A sum of squares for two coupled anharmonic coordinates

(a) A particle in two dimensions has H = −∇² + V with V = 2x⁴ + x²y² + 9y⁴ − y²/4 (ħ²/2m = 1). E₀ is its lowest energy. Enclose E₀ between a sum of squares and a Gaussian.
(b) As in (a), with V = 2x⁴ + 4x²y² + 9y⁴ − y²/4.
(c) As in (a), with V = 2x⁴ + 9x²y² + 9y⁴ − y²/4.

Bounds are rounded outwards (lower ones down, upper ones up). Gaps and percentages come from the rounded numbers as printed.

(a) For any real vector field W, H = ΣAᵢ†Aᵢ + U with Aᵢ = ∂ᵢ + Wᵢ and U = V + div W − |W|². So E₀ ≥ min U.

W = (3x/2, 3y/2) has div W = 3 and |W|² = 9x²/4 + 9y²/4, so
  U = 2x⁴ + x²y² + 9y⁴ − 9x²/4 − 5y²/2 + 3
    = 2(x² + y²/4 − 9/16)² + (71/8)(y² − 31/284)² + 2569/1136
and E₀ ≥ 2569/1136 > 2.26.

W = (3x/2, 2y) has div W = 7/2 and |W|² = 9x²/4 + 4y², so
  U = 2x⁴ + x²y² + 9y⁴ − 9x²/4 − 17y²/4 + 7/2
    = 2(x² + y²/4 − 9/16)² + (71/8)(y² − 59/284)² + 1411/568
and E₀ ≥ 1411/568 > 2.48.

Upper bound. Let ψ² be Gaussian with variances (α, β) and mean 0, so that its kinetic energy is 1/(4α) + 1/(4β). Here ⟨V⟩ = 6α² + αβ + 27β² − β/4. With α = 1/4 and β = 1/6, E₀ ≤ (1 + 3/2) + (3/8 + 1/24 + 3/4 − 1/24) = 29/8 < 3.63.

So 2.48 ≤ E₀ ≤ 3.63, a gap of 32% of the zero-point energy (3.55). Numerically (uncertified) E₀ ≈ 3.547. On the same scale the lower bounds 2.26 and 2.48 miss it by 36% and 30%, and the upper by 2.3%.

(b) W = (3x/2, 3y/2) has div W = 3 and |W|² = 9x²/4 + 9y²/4, so
  U = 2x⁴ + 4x²y² + 9y⁴ − 9x²/4 − 5y²/2 + 3
    = 2(x² + y² − 9/16)² + 7(y² − 1/56)² + 2119/896
and E₀ ≥ 2119/896 > 2.36.

W = (3x/2, 5y/2) has div W = 4 and |W|² = 9x²/4 + 25y²/4, so
  U = 2x⁴ + 4x²y² + 9y⁴ − 9x²/4 − 13y²/2 + 4
    = 2(x² + y² − 9/16)² + 7(y² − 17/56)² + 2439/896
and E₀ ≥ 2439/896 > 2.72.

Upper bound. Here ⟨V⟩ = 6α² + 4αβ + 27β² − β/4. With α = 1/4 and β = 1/6, E₀ ≤ (1 + 3/2) + (3/8 + 1/6 + 3/4 − 1/24) = 15/4 = 3.75.

So 2.72 ≤ E₀ ≤ 3.75, a gap of 28% of the zero-point energy (3.69). Numerically (uncertified) E₀ ≈ 3.684. On the same scale the lower bounds 2.36 and 2.72 miss it by 36% and 26%, and the upper by 1.8%.

(c) W = (3x/2, 3y/2) has div W = 3 and |W|² = 9x²/4 + 9y²/4, so
  U = 2x⁴ + 9x²y² + 9y⁴ − 9x²/4 − 5y²/2 + 3
    = 2(x² + 2y² − 9/16)² + y⁴ + x²y² + 2y² + 303/128
and E₀ ≥ 303/128 > 2.36.

W = (5x/3, 7y/3) has div W = 4 and |W|² = 25x²/9 + 49y²/9, so
  U = 2x⁴ + 9x²y² + 9y⁴ − 25x²/9 − 205y²/36 + 4
    = 2(x² + 2y² − 25/36)² + (y² − 5/72)² + x²y² + 5237/1728
and E₀ ≥ 5237/1728 > 3.03.

Upper bound. Here ⟨V⟩ = 6α² + 9αβ + 27β² − β/4. With α = 1/4 and β = 1/6, E₀ ≤ (1 + 3/2) + (3/8 + 3/8 + 3/4 − 1/24) = 95/24 < 3.96.

So 3.03 ≤ E₀ ≤ 3.96, a gap of 24% of the zero-point energy (3.88). Numerically (uncertified) E₀ ≈ 3.882. On the same scale the lower bounds 2.36 and 3.03 miss it by 39% and 22%, and the upper by 2.0%.